Solvable potentials from below for a quartic single well

(a) A particle on the line has H = −d²/dx² + V with V = x⁴/4 + x³/2 (ħ²/2m = 1). E₀ < E₁ < … are its levels. Bound the first levels from below, each by its own solvable potential, and enclose the spacing E₁ − E₀.
(b) As in (a), with V = 4x⁴ + x³/2.
(c) As in (a), with V = 9x⁴ + x³/2.

Bounds are rounded outwards (lower ones down, upper ones up). Percentages and bounds on E₁ − E₀ come from the rounded numbers as printed.

(a) By the min–max principle, V ≥ V₀ + C everywhere puts each level at least C above the matching level of V₀. The best V₀ can differ for each n.

Level n = 0. The harmonic potential V₀ = x²/4 + x/2 has levels eₙ = (1/2)(2n + 1) − 1/4. Since
  V − V₀ + 1/4 = x⁴/4 + x³/2 − x²/4 − x/2 + 1/4 = (1/4)(x² + x − 1)² ≥ 0
min–max gives E₀ ≥ 1/4 − 1/4 = 0.

Level n = 1. The harmonic potential V₀ = 9x²/16 + 27x/32 has levels eₙ = (3/4)(2n + 1) − 81/256. Since
  V − V₀ + 3/4 = x⁴/4 + x³/2 − 9x²/16 − 27x/32 + 3/4 = (1/4)(x² + x − 5/3)² + (1/48)(x − 1/4)² + 125/2304 ≥ 0
min–max gives E₁ ≥ 495/256 − 3/4 = 303/256.

Level n = 2. The harmonic potential V₀ = x² + 6x/5 has levels eₙ = (2n + 1) − 9/25. Since
  V − V₀ + 7/4 = x⁴/4 + x³/2 − x² − 6x/5 + 7/4 = (1/4)(x² + x − 13/5)² + (1/20)(x + 1)² + 1/100 ≥ 0
min–max gives E₂ ≥ 116/25 − 7/4 = 289/100.

Upper bounds. The eigenvalues of H on any two-dimensional subspace, its Ritz values, lie above E₀ and E₁ in turn. Take φ = e^(−(x + 2/3)²/2) and the orthogonal χ = (x + 2/3)φ. Matrix elements are taken as (g, Hh) = ∫(g′h′ + Vgh). Averaging over the normalized φ², x is Gaussian with mean −2/3 and variance 1/2, so ⟨x⟩ = −2/3, ⟨x²⟩ = 17/18, ⟨x³⟩ = −35/27, ⟨x⁴⟩ = 739/324, ⟨x⁵⟩ = −1999/486 and ⟨x⁶⟩ = 49247/5832. Then
  (φ, Hφ) = ⟨x⁴/4 + x³/2 + x² + 4x/3 + 4/9⟩ = 739/1296 − 35/54 + 17/18 − 8/9 + 4/9 = 547/1296
  (φ, Hχ) = ⟨x⁵/4 + 2x⁴/3 + 4x³/3 + 2x² + x/3 − 10/27⟩ = −1999/1944 + 739/486 − 140/81 + 17/9 − 2/9 − 10/27 = 13/216
  (χ, Hχ) = ⟨x⁶/4 + 5x⁵/6 + 16x⁴/9 + 26x³/9 + 2x²/3 − 40x/27 + 25/81⟩ = 49247/23328 − 9995/2916 + 2956/729 − 910/243 + 17/27 + 80/81 + 25/81 = 2383/2592
  ‖χ‖² = ⟨x² + 4x/3 + 4/9⟩ = 17/18 − 8/9 + 4/9 = 1/2
The Ritz values solve (E − 547/1296)(E − 2383/1296) = 169/23328, so E₀ ≤ 1465/1296 − √((17/24)² + 169/23328) < 0.42 and E₁ ≤ 1465/1296 + √((17/24)² + 169/23328) < 1.85.

So 0.00 ≤ E₀ ≤ 0.42 and 1.18 ≤ E₁ ≤ 1.85, which gives 0.76 ≤ E₁ − E₀ ≤ 1.85. Numerically (not certified) the levels are 0.352, 1.778 and 3.880, so the lower bounds 0.00, 1.18 and 2.89 miss by 25%, 42% and 69% of the first spacing.

(b) Level n = 0. The harmonic potential V₀ = 9x²/4 + 9x/40 has levels eₙ = (3/2)(2n + 1) − 9/1600. Since
  V − V₀ + 3/8 = 4x⁴ + x³/2 − 9x²/4 − 9x/40 + 3/8 = 4(x² + x/16 − 3/10)² + (3/32)(x − 2/5)² + 13x²/320 ≥ 0
min–max gives E₀ ≥ 2391/1600 − 3/8 = 1791/1600.

Level n = 1. The harmonic potential V₀ = 25x²/4 + 5x/12 has levels eₙ = (5/2)(2n + 1) − 1/144. Since
  V − V₀ + 13/5 = 4x⁴ + x³/2 − 25x²/4 − 5x/12 + 13/5 = 4(x² + x/16 − 4/5)² + (43/320)(x − 8/129)² + 382/9675 ≥ 0
min–max gives E₁ ≥ 1079/144 − 13/5 = 3523/720.

Level n = 2. The harmonic potential V₀ = 25x²/4 + 5x/16 has levels eₙ = (5/2)(2n + 1) − 1/256. Since
  V − V₀ + 31/12 = 4x⁴ + x³/2 − 25x²/4 − 5x/16 + 31/12 = 4(x² + x/16 − 4/5)² + (21/256)(x + 8/15)² + 67x²/1280 ≥ 0
min–max gives E₂ ≥ 3199/256 − 31/12 = 7613/768.

Upper bounds. Take φ = e^(−4x²/3) and the orthogonal χ = xφ. Averaging over the normalized φ², x is Gaussian with mean 0 and variance 3/16, so ⟨x⟩ = 0, ⟨x²⟩ = 3/16, ⟨x³⟩ = 0, ⟨x⁴⟩ = 27/256, ⟨x⁵⟩ = 0 and ⟨x⁶⟩ = 405/4096. Then
  (φ, Hφ) = ⟨4x⁴ + x³/2 + 64x²/9⟩ = 27/64 + 4/3 = 337/192
  (φ, Hχ) = ⟨4x⁵ + x⁴/2 + 64x³/9 − 8x/3⟩ = 27/512
  (χ, Hχ) = ⟨4x⁶ + x⁵/2 + 64x⁴/9 − 16x²/3 + 1⟩ = 405/1024 + 3/4 − 1 + 1 = 1173/1024
  ‖χ‖² = ⟨x²⟩ = 3/16
The Ritz values solve (E − 337/192)(E − 391/64) = 243/16384, so E₀ ≤ 755/192 − √((209/96)² + 243/16384) < 1.76 and E₁ ≤ 755/192 + √((209/96)² + 243/16384) < 6.12.

So 1.11 ≤ E₀ ≤ 1.76 and 4.89 ≤ E₁ ≤ 6.12, which gives 3.13 ≤ E₁ − E₀ ≤ 5.01. Numerically (not certified) the levels are 1.678, 6.018 and 11.817, so the lower bounds 1.11, 4.89 and 9.91 miss by 13%, 26% and 44% of the first spacing.

(c) Level n = 0. The harmonic potential V₀ = 4x² has levels eₙ = 2(2n + 1). Since
  V − V₀ + 17/32 = 9x⁴ + x³/2 − 4x² + 17/32 = (x + 1/2)²[9(x − 17/36)² + 17/144] + x²/8 ≥ 0
min–max gives E₀ ≥ 2 − 17/32 = 47/32.

Level n = 1. The harmonic potential V₀ = 9x² + 6x/25 has levels eₙ = 3(2n + 1) − 1/625. Since
  V − V₀ + 19/8 = 9x⁴ + x³/2 − 9x² − 6x/25 + 19/8 = (x − 7/10)²[9(x + 131/180)² + 137/3600] + (1/8)(x + 34/125)² + 5651/500000 ≥ 0
min–max gives E₁ ≥ 5624/625 − 19/8 = 33117/5000.

Level n = 2. The harmonic potential V₀ = 49x²/4 has levels eₙ = (7/2)(2n + 1). Since
  V − V₀ + 9/2 = 9x⁴ + x³/2 − 49x²/4 + 9/2 = 9(x² + x/36 − 7/10)² + (49/144)(x + 18/35)² + x²/360 ≥ 0
min–max gives E₂ ≥ 35/2 − 9/2 = 13.

Upper bounds. Take φ = e^(−7x²/4) and the orthogonal χ = xφ. Averaging over the normalized φ², x is Gaussian with mean 0 and variance 1/7, so ⟨x⟩ = 0, ⟨x²⟩ = 1/7, ⟨x³⟩ = 0, ⟨x⁴⟩ = 3/49, ⟨x⁵⟩ = 0 and ⟨x⁶⟩ = 15/343. Then
  (φ, Hφ) = ⟨9x⁴ + x³/2 + 49x²/4⟩ = 27/49 + 7/4 = 451/196
  (φ, Hχ) = ⟨9x⁵ + x⁴/2 + 49x³/4 − 7x/2⟩ = 3/98
  (χ, Hχ) = ⟨9x⁶ + x⁵/2 + 49x⁴/4 − 7x² + 1⟩ = 135/343 + 3/4 − 1 + 1 = 1569/1372
  ‖χ‖² = ⟨x²⟩ = 1/7
The Ritz values solve (E − 451/196)(E − 1569/196) = 9/1372, so E₀ ≤ 505/98 − √((559/196)² + 9/1372) < 2.30 and E₁ ≤ 505/98 + √((559/196)² + 9/1372) < 8.01.

So 1.46 ≤ E₀ ≤ 2.30 and 6.62 ≤ E₁ ≤ 8.01, which gives 4.32 ≤ E₁ − E₀ ≤ 6.55. Numerically (not certified) the levels are 2.204, 7.899 and 15.502, so the lower bounds 1.46, 6.62 and 13.00 miss by 13%, 22% and 44% of the first spacing.